Stark shift of SSO at 120 kV/cm

Treat SSO as a rigid rotor with principal axes a, b and c, ignoring nuclear spin. Its calculated dipole (B3LYP/def2-TZVPPD) is 0.87 D along the a axis and 1.24 D along the b axis. With no angular momentum about the field, a state is a function of the field's direction n = (x, y, z) in the frame (a, b, c). In GHz, with its rounded rotational constants, a coupling of 0.5034 per D·kV/cm and L = −i n×∇ on the unit sphere,

H = 41.4 L_x² + 5.02 L_y² + 4.48 L_z² − 52.6x − 74.9y.

Bound its lowest eigenvalue E, and how well 120 kV/cm orients the dipole. All claims are about this model, not about experiment.

Bounds, including derived ones and any figure marked "at least", are rounded outwards (lower ones down, upper ones up), and the field term's minimum is rounded down. Gaps and percentages come from the printed bounds.

The field term alone gives E ≥ −91.5247. To use the kinetic energy, take Barta's bound E ≥ min Hψ/ψ with ψ = exp(k·n). The linear part of this local energy is (9.5k_x − 52.6)x + (45.88k_y − 74.9)y, when k_z = 0, and the rest is −41.4(n×k)_x² − 5.02(n×k)_y² − 4.48(n×k)_z². Cancelling the linear part, with k ≈ (5.54, 1.63, 0), proves E ≥ −265, worse than before. The better choice k = (1.2, 0.83, 0) has

Hψ/ψ ≈ −41.2x − 36.82y − 3.086x² + 8.924xy − 6.451y² − 35.749z².

Add 35.75(x² + y² + z² − 1), which is zero, and complete the squares:

32.66(x + 0.1366y − 0.6307)² + 28.69(y − 0.5436)² + 0.00074z² − 57.22.

Done in exact fractions, this gives E ≥ −57.22.

From above, k = (1.7, 1.1, 0) has |⟨n⟩| = coth 2|k| − 1/(2|k|) = 0.753675, with |k| = 2.02485, and energy (0.753675/2.02485)(4.75·1.7² + 22.94·1.1² − 52.6·1.7 − 74.9·1.1). Hence E ≤ −48.50.

For a convergent ladder, keep the spherical harmonics up to J, and within the rest replace the field term by its minimum, about −91.5247. That lowers H and leaves only shell J + 1 coupled; higher shells lie above 4.48(J + 2)(J + 3) − 91.5247. At J = 0 the coupled levels solve E = −52.6²/[3(−82.02 − E)] − 74.9²/[3(−45.64 − E)], the rest of shell 1 lies at −45.10, and the bound is the least of all these.

J | lower | Ritz (upper) | gap/|E| | time
0 | −98 | 0 | 199% | 4 ms
1 | −78 | −40 | 77% | 6 ms
2 | −52.1 | −48.0 | 8.3% | 6 ms
3 | −49.25 | −49.05 | 0.41% | 6 ms
4 | −49.1344 | −49.1272 | 0.015% | 7 ms
5 | −49.13129 | −49.13109 | 0.00041% | 9 ms
6 | −49.131226 | −49.131222 | 8.1×10⁻⁶% | 10 ms

So the exponentials miss E by 16% from below and 1.3% from above, and the ladder passes them at J = 2 and J = 3. Second-order perturbation theory, −(52.6²/9.5 + 74.9²/45.88)/3 = −137.8, is too low by at least 88. Harmonic libration about the field, with quanta 28.64 and 73.34, gives half their sum less 91.5247, or −40.53, too high by at least 8.6. Taken alone, the dipole along a gives [−32.699, −32.698] and the dipole along b gives [−29.980, −29.979]; their sum is too low by at least 13.

E is concave in the field, and its slope against the relative field is −√(52.6² + 74.9²)⟨cos⟩, for the angle between dipole and field. At 118.8 and 121.2 kV/cm it is at least −48.4814 and −49.7825, against at most −49.1312 midway. So (−48.4814 + 49.1312)/0.01 ≤ √(52.6² + 74.9²)⟨cos⟩ ≤ (−49.1312 + 49.7825)/0.01, and for SSO ⟨cos⟩ lies in [0.7099, 0.7117]. The last Ritz state has ⟨n⟩ = (0.616, 0.436, 0), uncertified, for a dipole along (0.575, 0.818, 0). The next eigenvalue of this H, 9.5 above E without a field, lies in [−19.99421, −19.99408] by the last row's matrices, which is 29.1370 to 29.1372 above it.

Gaps and ratios use the printed bounds unless stated. Intermediate decimals and uncertified values are each rounded from full precision, but the libration estimate uses the printed ones. The comparisons with E use the table's best bounds, which are tighter than the worked exponentials'.